Proving the ground-state spin of a dimer of edge-sharing t₂g ions with four electrons as Hund's coupling varies

The cluster has six orbitals and four electrons, with model parameters in eV:
- ions A and B: orbitals xz, yz and xy at ε = 0, with xz and yz raised by 0.5; U = 2.5, J = 0.5
Each atom has Σ εᵢnᵢ + U Σ nᵢ↑nᵢ↓, plus Kanamori's (U − 5J/2)nᵢnⱼ − 2J Sᵢ·Sⱼ + J(c†ᵢ↑c†ᵢ↓cⱼ↓cⱼ↑ + h.c.) for each pair of its orbitals. The hopping −t Σσ (c†ᵢσ cⱼσ + h.c.) has t = 0.2 for A(xy)–B(xy); t = −0.2 for A(xz)–B(yz) and A(yz)–B(xz).

Let H(λ) be this Hamiltonian with J multiplied by λ. E(S) is the finite model's lowest energy with four electrons and total spin S. Which spin is lowest at each point of 0.2 ≤ λ ≤ 1?

Lower bounds are rounded down (after a tiny safety margin that can shift even round values), intervals where the spin is proved are rounded inwards, and those that contain a crossing outwards. Percentages come from the printed intervals.

Values on a grid prove nothing in between, but each E is a minimum of functions linear in λ, and so is concave. It therefore lies above the chord through any two lower bounds, between their points, and below the straight line ⟨H(λ)⟩ of any one trial state, whose slope is that state's energy of the J terms per unit λ. The lower bounds below come from verified Cholesky factorizations (the numbers of multiplets are 105 for S = 0, 105 for S = 1 and 15 for S = 2; 0.4 s in all), and the lines from the lowest state at each point, rounded upwards.

λ | E(0) ≥ | line above E(0) | E(1) ≥ | line above E(1) | E(2) ≥ | line above E(2)
0.2 | 4.9620 | 5.0341 − 0.3599λ | 5.1150 | 5.4533 − 1.6908λ | 5.3295 | 5.9386 − 3.0451λ
0.32 | 4.9028 | 5.1952 − 0.9134λ | 4.9076 | 5.4719 − 1.7631λ | 4.9636 | 5.9406 − 3.0526λ
0.328 | 4.8941 | 5.3172 − 1.2894λ | 4.8935 | 5.4733 − 1.7673λ | 4.9392 | 5.9408 − 3.0532λ
0.335 | 4.8834 | 5.4841 − 1.7928λ | 4.8811 | 5.4744 − 1.7709λ | 4.9178 | 5.9409 − 3.0537λ
0.342 | 4.8691 | 5.6443 − 2.2663λ | 4.8687 | 5.4756 − 1.7744λ | 4.8964 | 5.9411 − 3.0542λ
0.35 | 4.8495 | 5.7563 − 2.5904λ | 4.8545 | 5.477 − 1.7784λ | 4.8720 | 5.9413 − 3.0548λ
0.4 | 4.7013 | 5.89 − 2.9715λ | 4.7126 | 5.9022 − 2.9737λ | 4.7192 | 5.9428 − 3.0587λ
0.5 | 4.4037 | 5.8936 − 2.9795λ | 4.4141 | 5.9113 − 2.9942λ | 4.4129 | 5.9469 − 3.0678λ
0.6 | 4.1055 | 5.8961 − 2.9842λ | 4.1139 | 5.9192 − 3.0086λ | 4.1055 | 5.9531 − 3.0791λ
1 | 2.9100 | 5.9018 − 2.9916λ | 2.8999 | 5.967 − 3.0669λ | 2.8596 | 6.0241 − 3.1643λ

The lines above E(0) from λ = 0.2 and 0.32 meet at λ ≈ 0.29106, at a height of 4.9293. The nearest rival chord, under E(1), is at 4.9576 there and clears both ends too, so S = 0 on that whole interval. Between λ = 0.2 and 0.32, the chord under E(1) minus the line 5.0341 − 0.3599λ above E(0) goes from 0.15288 to −0.011332, which gives S = 0 from 0.2 up to 0.311. The points were chosen one at a time, each near the middle of a long stretch that was still open. Using every interval's chords and the lines from its two ends, they decide this much:

point added | proved | share of the range left open
0.2 and 1 | S = 0 on (0.2, 0.263); S = 2 on (0.917, 1) | 82%
0.5 | S = 0 on (0.2, 0.277) and (0.485, 0.571); S = 2 on (0.616, 1) | 32%
0.4 | S = 0 on (0.2, 0.292) and (0.389, 0.571); S = 2 on (0.616, 1) | 18%
0.35 | S = 0 on (0.2, 0.311) and (0.345, 0.571); S = 2 on (0.616, 1) | 9.9%
0.6 | S = 0 on (0.2, 0.311) and (0.345, 0.599); S = 2 on (0.602, 1) | 4.6%
0.32 | S = 0 on (0.2, 0.325) and (0.345, 0.599); S = 2 on (0.602, 1) | 2.9%
0.335 | S = 0 on (0.2, 0.3254) and (0.3441, 0.5991); S = 1 on (0.3303, 0.3396); S = 2 on (0.6016, 1) | 1.5%
0.328 | S = 0 on (0.2, 0.3263) and (0.3441, 0.5991); S = 1 on (0.3273, 0.3396); S = 2 on (0.6016, 1) | 1.0%
0.342 | S = 0 on (0.2, 0.3263) and (0.3431, 0.5991); S = 1 on (0.3273, 0.3425); S = 2 on (0.6016, 1) | 0.51%

The singlet and the triplet cross somewhere in 0.3263 ≤ λ ≤ 0.3273. At λ = 0.328 their lines' slopes are −1.2894 and −1.7673, so raising λ favours the triplet. The triplet and the singlet cross somewhere in 0.3425 ≤ λ ≤ 0.3431. At λ = 0.342 their lines' slopes are −1.7744 and −2.2663, so raising λ favours the singlet. The singlet and the quintet cross somewhere in 0.5991 ≤ λ ≤ 0.6016. At λ = 0.6 their lines' slopes are −2.9842 and −3.0791, so raising λ favours the quintet.